Temple and Schur bounds for Ni₂Mn₂ as a square

Sites 1, 2 are Ni²⁺ (s = 1); sites 3, 4 are Mn²⁺ (s = 5/2). H = Σ J Sᵢ·Sⱼ over 4 bonds (model values, cm⁻¹):
J = 16 on 1–4, 2–3
J = 10 on 1–2
J = 6 on 3–4
Bound E(S), the lowest energy of total spin S, and find the ground state's spin.

Bounds are rounded outwards (lower ones down, upper ones up), and the squared elements w and the terms of Schur's sum are rounded up. Errors and differences come from the printed numbers.

With S(…) summing spins, H is H₀ = 16 S₁·S₄ + 16 S₂·S₃ + 6 S(1,4)·S(2,3) plus V = 4 S₁·S₂ − 6 S₁·S₃ − 6 S₂·S₄. If S(1,4) and S(2,3) have spins a and b, H₀ has Kambe's levels ε = 5 a(a+1) + 5 b(b+1) + 3 S(S+1) − 172. Piece by piece,
  4 S₁·S₂ ≥ −4×1×(1 + 1) = −8
  −6 S₁·S₃ ≥ −6×1×(5/2) = −15
  −6 S₂·S₄ ≥ −6×1×(5/2) = −15
So V ≥ −8 − 15 − 15 = −38.

By Weyl, a sector's nth level is at least its nth ε − 38; ρ is this bound for n = 2. Its first Kambe state has ⟨H⟩ = η ≥ E, where each bond of V adds J × projection factors × the dot product of the groups it joins. V's squared elements w to other states follow from 6j symbols, and only nonzero ones are listed. Temple gives E ≥ η − Σw/(ρ − η) if η < ρ. The Schur complement gives E ≥ L if L < ρ and Σ w/(ε − 38 − L) ≤ η − L.

S = 0, 3 multiplets: (a, b) = (3/2, 3/2) at ε = −134.5, (5/2, 5/2) at −84.5, (7/2, 7/2) at −14.5.
  η = −134.5 + 4×(−2/5)×(−2/5)×(−15/4) − 6×(−2/5)×(7/5)×(−15/4) − 6×(−2/5)×(7/5)×(−15/4) = −162.1, and ρ = −122.5.
  To (5/2, 5/2) at −84.5: w = (4 + 6 + 6)²×98/75 < 334.6
  Temple: E ≥ −162.1 − 334.6/39.6 ≥ −170.55.
  Schur: L = −169.26 works, as 334.6/46.76 ≤ 7.156 ≤ 7.16.

S = 1, 7 multiplets: (a, b) = (3/2, 3/2) at ε = −128.5, (3/2, 5/2) at −103.5, (5/2, 3/2) at −103.5, (5/2, 5/2) at −78.5, …
  η = −128.5 + 4×(−2/5)×(−2/5)×(−11/4) − 6×(−2/5)×(7/5)×(−11/4) − 6×(−2/5)×(7/5)×(−11/4) = −148.74, and ρ = −141.5.
  To (3/2, 5/2) at −103.5: w = (2×4 + 2×6 + 7×6)²×21/625 < 129.2
  To (5/2, 3/2) at −103.5: w = (2×4 + 7×6 + 2×6)²×21/625 < 129.2
  To (5/2, 5/2) at −78.5: w = (4 + 6 + 6)²×686/625 < 281
  Temple: E ≥ −148.74 − 539.4/7.24 ≥ −223.25, worse than Weyl's −166.5.
  Schur: L = −165.34 works, as 129.2/23.84 + 129.2/23.84 + 281/48.84 ≤ 5.42 + 5.42 + 5.754 = 16.594 ≤ 16.6.

S = 2, 9 multiplets: (a, b) = (3/2, 3/2) at ε = −116.5, (3/2, 5/2) at −91.5, (5/2, 3/2) at −91.5, (5/2, 5/2) at −66.5, …
  η = −116.5 + 4×(−2/5)×(−2/5)×(−3/4) − 6×(−2/5)×(7/5)×(−3/4) − 6×(−2/5)×(7/5)×(−3/4) = −122.02, and ρ = −129.5.
  To (3/2, 5/2) at −91.5: w = (2×4 + 2×6 + 7×6)²×49/625 < 301.4
  To (5/2, 3/2) at −91.5: w = (2×4 + 7×6 + 2×6)²×49/625 < 301.4
  To (5/2, 5/2) at −66.5: w = (4 + 6 + 6)²×1372/1875 < 187.4
  Temple fails, as η ≥ ρ.
  Schur: L = −152.34 works, as 301.4/22.84 + 301.4/22.84 + 187.4/47.84 ≤ 13.197 + 13.197 + 3.918 = 30.312 ≤ 30.32.

Diagonalization certifies −165.796 ≤ E(0) ≤ −165.795. Errors from that upper end, relative to η − E ≈ −162.1 + 165.795 = 3.695, with Schur and Ritz keeping the lowest Kambe states exactly:
  Weyl: ≥ −172.5 (181%)
  Temple: ≥ −170.55 (129%)
  1 state: ≥ −169.26 (94%), ≤ −162.1 (100%)
  2 states: ≥ −165.819 (0.65%), ≤ −165.758 (1.0%)
Second-order perturbation theory, −162.1 − 334.6/50 ≈ −168.79, is too low by 81% of η − E.

For other spins Weyl gives E(3) ≥ −136.5 from (3/2, 3/2), E(4) ≥ −87.5 from (3/2, 5/2), E(5) ≥ −32.5 from (5/2, 5/2), and no less for the rest. So S = 0 is lowest, by between −165.34 + 165.795 = 0.455 and −148.74 + 165.796 = 17.056 cm⁻¹.